Consistent marginals for the spin-2 XY chain with single-ion anisotropy

Each site n ∈ ℤ has a spin Sₙ of length 2 (ħ = 1), and

H = Σₙ [SˣₙSˣₙ₊₁ + 0.75 SʸₙSʸₙ₊₁ + (Sᶻₙ)²].

Bound the ground-state energy per site, e, by requiring a cluster's density matrix to look translation invariant.

Gaps and percentages come from the printed, rounded numbers.

On S₁S₂S₃, sharing each term equally among its copies gives

K = (1/2) (Sˣ₁Sˣ₂ + Sˣ₂Sˣ₃) + (3/8) (Sʸ₁Sʸ₂ + Sʸ₂Sʸ₃) + (1/3) [(Sᶻ₁)² + (Sᶻ₂)² + (Sᶻ₃)²],

whose translates add up to H. The sectors of K begin at −3.3683 for even parity of the number of steps down from all spins up and −3.332 for odd. So e ≥ −3.3683 (bounds are verified and rounded outwards). Averaged over translations, the true state has the same reduced density matrix (marginal) on S₁S₂ and S₂S₃, and minimizing ⟨K⟩ under that condition raises the bound to −3.3290. To see what matters, each row below requires one more operator to have the same mean on all its copies in the cluster. Each was picked for its gain and simplicity, from up to 13 tried at that step.

operator | copies' means in the previous optimal density matrix | e ≥ | part of the full gain so far
(Sᶻₙ)² | 0.59, 0.75, 0.59 | −3.3456 | 58%
(Sˣₙ)² | 3.70, 3.60, 3.70 | −3.3297 | 98%

The multipliers of these conditions add terms that cancel between translates. Rounded, they give the certificate

K′ = 0.5 Sˣ₁Sˣ₂ + 0.5 Sˣ₂Sˣ₃ + 0.375 Sʸ₁Sʸ₂ + 0.375 Sʸ₂Sʸ₃ + 0.1 (Sᶻ₁)² + 0.8 (Sᶻ₂)² + 0.1 (Sᶻ₃)² + 0.15 (Sˣ₁)² − 0.3 (Sˣ₂)² + 0.15 (Sˣ₃)².

The sectors of K′ begin at −3.3303 for even parity and −3.307 for odd. So e ≥ −3.3303. The last row's −3.3297 uses the multipliers before rounding, and the full −3.3290 uses all the conditions, in separate certificates.

Matrix-product states of bond dimension χ give e ≤ −3.266 (χ = 2) and −3.272 (χ = 4 to 32). The best product state found has −3.150, so the correlation energy is about 0.122. The table's three lower bounds impose no condition, equal means for the terms of H, and equal marginals. The gap from the third to −3.272 is given relative to the correlation energy.

cluster | states | no condition | terms of H | marginals | gap | time
S₁S₂ | 25 | −3.548 | −3.548 | −3.548 | 226% | 0.4 s
S₁S₂S₃ | 125 | −3.3683 | −3.3456 | −3.3290 | 47% | 0.1 s

Hence −3.3290 ≤ e ≤ −3.272. The lower bound comes from the marginals on S₁S₂S₃, by a separate certificate that is not printed. On S₁S₂S₃, operators outside H close 23% of the gap left at −3.3456.

uncertified mean | optimum on 3 spins | trial state
SˣₙSˣₙ₊₁ | −3.447 | −3.685
SʸₙSʸₙ₊₁ | −0.734 | −0.387
(Sᶻₙ)² | 0.669 | 0.703
(Sˣₙ)² | 3.631 | 3.804

The optimum has entropy under 0.01 bits on S₁S₂S₃ but 1.37 on S₁S₂, a drop that no translation-invariant state can have.

With coefficient g on O = (Sᶻₙ)², equal marginals within S₁S₂S₃ and freshly optimized trial states with χ ≤ 16 give:

g | e ≥ | e ≤ | product state | gap | ⟨O⟩ at the optimum | in the trial state
0.25 | −3.898 | −3.862 | −3.761 | 36% | 0.862 | 0.885
0.5 | −3.692 | −3.649 | −3.542 | 40% | 0.787 | 0.814
1 | −3.3290 | −3.272 | −3.150 | 47% | 0.669 | 0.703
1.5 | −3.018 | −2.942 | −2.807 | 56% | 0.580 | 0.620
2 | −2.746 | −2.649 | −2.502 | 66% | 0.511 | 0.555